Certifying the spin gap of a C₁₀H₁₀ cation with one pentagon in the Hubbard model

The neutral parent is C₁₀H₁₀, with the SMILES [CH2]C(=C)C([CH2])=C1C=CC=C1. Its 10 carbons, numbered in that order, have one π orbital each, and the 10 bonds are 1–2–3, 4–5, 6–7–8–9–10, 2–4, 4–6 and 6–10. The Hamiltonian is H = −t Σ hᵢⱼ + U Σ nᵢ↑nᵢ↓, where hᵢⱼ = Σσ (c†ᵢσ cⱼσ + h.c.) hops along a bond. Here t = 1 and U = 6, so energies are in units of t.

For nine π electrons in this finite lattice model, E(S) is the lowest energy with total spin S. Which spin lies lowest, and by how much?

Bounds are rounded outwards (lower ones down, upper ones up). Gaps and ratios come from the rounded numbers.

The Hückel levels are −2.265, −1.765, −1, −0.618, −0.407, 0, 0.743, 1.522, 1.618 and 2.172, so nine free electrons leave an open shell, with one in the orbital at −0.407. Atom by atom, the frontier orbital is (0.13, 0.05, 0.13, −0.24, −0.60, 0.44, 0.21, −0.36, −0.36, 0.21) at −0.407. The table has the first four of the five possible spins.

S | multiplets | free electrons | E(S) ≤ (Lanczos vector)
1/2 | 27,720 | −11.70 | −5.3358
3/2 | 19,800 | −11.09 | −5.3114
5/2 | 4,950 | −9.34 | −4.7716
7/2 | 440 | −6.06 | −3.5100

The trial states suggest Δ = E(3/2) − E(1/2) ≈ 0.0244, but a positive lower bound on Δ needs a lower bound on E(3/2) above −5.3358. We minimize ⟨H⟩ over moments for which ⟨A†B⟩ is a positive semidefinite matrix, and verify the dual solution in interval arithmetic. The sector enters as ⟨A†Z⟩ = 0 for Z = Σnᵢ − 9 and the total Sᶻ − S and S⁺, which annihilate a multiplet's top state. Moments are averaged over the four permutations of the atoms that preserve H. Rung 0 draws A and B from 1, cᵢσ, nᵢ, nᵢ↑nᵢ↓, cᵢ↑cᵢ↓ and the spins Sᵢ, and each later rung adds a family, all together with adjoints, spin-rotated images and i ↔ j.

rung | added | moments | seconds | E(1/2) ≥ | E(3/2) ≥ | Δ ≥ | Δ ≤
0 | – | 337 and 337 | 0.3 | −11.5880 | −11.0857 | −5.7499 | 6.2766
1 | nᵢ↓cᵢ↑ on the 10 atoms | 481 and 481 | 0.4 | −6.9339 | −6.6299 | −1.2941 | 1.6225
2 | Sᶻᵢcⱼ↑ + S⁻ᵢcⱼ↓ on the 10 bonds | 976 and 976 | 1.8 | −6.1310 | −5.9400 | −0.6042 | 0.8196
3 | Sᶻᵢcₖ↑ + S⁻ᵢcₖ↓ on the 13 pairs i, k two bonds apart | 2047 and 2047 | 11 | −5.9468 | −5.7920 | −0.4562 | 0.6354
4 | S⁺ᵢcⱼ↓ on the 10 bonds | 3021 and 3021 | 46 | −5.9320 | −5.6851 | −0.3493 | 0.6206
5 | c†ᵢσ cⱼσ′ and cᵢσ cⱼσ′ on the 10 bonds | 3546 and 3546 | 61 | −5.9235 | −5.6775 | −0.3417 | 0.6121
6 | Sᵢ×Sⱼ on the 10 bonds | 3692 and 3692 | 65 | −5.9233 | −5.6763 | −0.3405 | 0.6119

No rung proves Δ > 0: the last leaves 0.3649 between the bounds on E(3/2), which is 15 times the expected gap. The differences of each rung's two lower bounds, 0.3040, 0.1910, 0.1548, 0.2469, 0.2460 and 0.2470 from rung 1 on, are only estimates. At rung 3, a rotation-invariant mixture with only ⟨S²⟩ ≥ 15/4 has 965 moments and gives E(3/2) ≥ −5.9552, a loss of 0.1632. Keeping Sᶻ = 3/2 but dropping the condition on S⁺ gives −5.7925, a loss of 0.0005.

Some uncertified moments at rung 6, beside the symmetry-averaged trial states', are:

moment | S = 1/2, optimum | S = 1/2, trial | S = 3/2, optimum | S = 3/2, trial
⟨Sᶻ₁⟩ | 0.150 | −0.116 | 0.309 | 0.301
⟨Sᶻ₂⟩ | −0.034 | 0.055 | −0.042 | −0.094
⟨Sᶻ₄⟩ | −0.005 | −0.061 | 0.013 | −0.061
⟨Sᶻ₅⟩ | 0.072 | 0.193 | 0.313 | 0.256
⟨Sᶻ₆⟩ | 0.024 | 0.054 | 0.080 | 0.071
⟨Sᶻ₇⟩ | 0.044 | 0.172 | 0.159 | 0.256
⟨Sᶻ₈⟩ | 0.027 | 0.072 | 0.099 | 0.107
⟨h₁₂⟩ | 0.839 | 0.799 | 0.759 | 0.803
⟨h₂₄⟩ | 0.741 | 0.603 | 0.818 | 0.569
⟨h₄₅⟩ | 0.905 | 0.853 | 0.741 | 0.891
⟨h₄₆⟩ | 0.790 | 0.832 | 0.826 | 0.816
⟨h₆₇⟩ | 0.779 | 0.760 | 0.770 | 0.766
⟨h₇₈⟩ | 0.852 | 0.740 | 0.814 | 0.721
⟨h₈₉⟩ | 0.838 | 0.941 | 0.870 | 0.944
electrons per orbital at −1.000 | 1.484 | 1.528 | 1.412 | 1.547
electrons per orbital at −0.618 | 1.171 | 0.991 | 1.123 | 0.993
electrons per orbital at −0.407 | 1.038 | 0.939 | 0.966 | 0.935
electrons per orbital at 0.000 | 0.922 | 1.000 | 0.987 | 1.000
electrons per orbital at 0.743 | 0.366 | 0.422 | 0.491 | 0.394

For other values of U the first rungs give these lower bounds on Δ.

U | E(1/2) ≤ | E(3/2) ≤ | difference | rung 1 | rung 2 | rung 3
1 | −9.775 | −9.487 | 0.288 | 0.144 | 0.223 | 0.250
2 | −8.225 | −8.191 | 0.034 | −0.427 | −0.168 | −0.098
4 | −6.409 | −6.386 | 0.023 | −0.984 | −0.450 | −0.325
8 | −4.667 | −4.645 | 0.022 | −1.458 | −0.682 | −0.522
16 | −3.513 | −3.499 | 0.014 | −1.637 | −0.758 | −0.579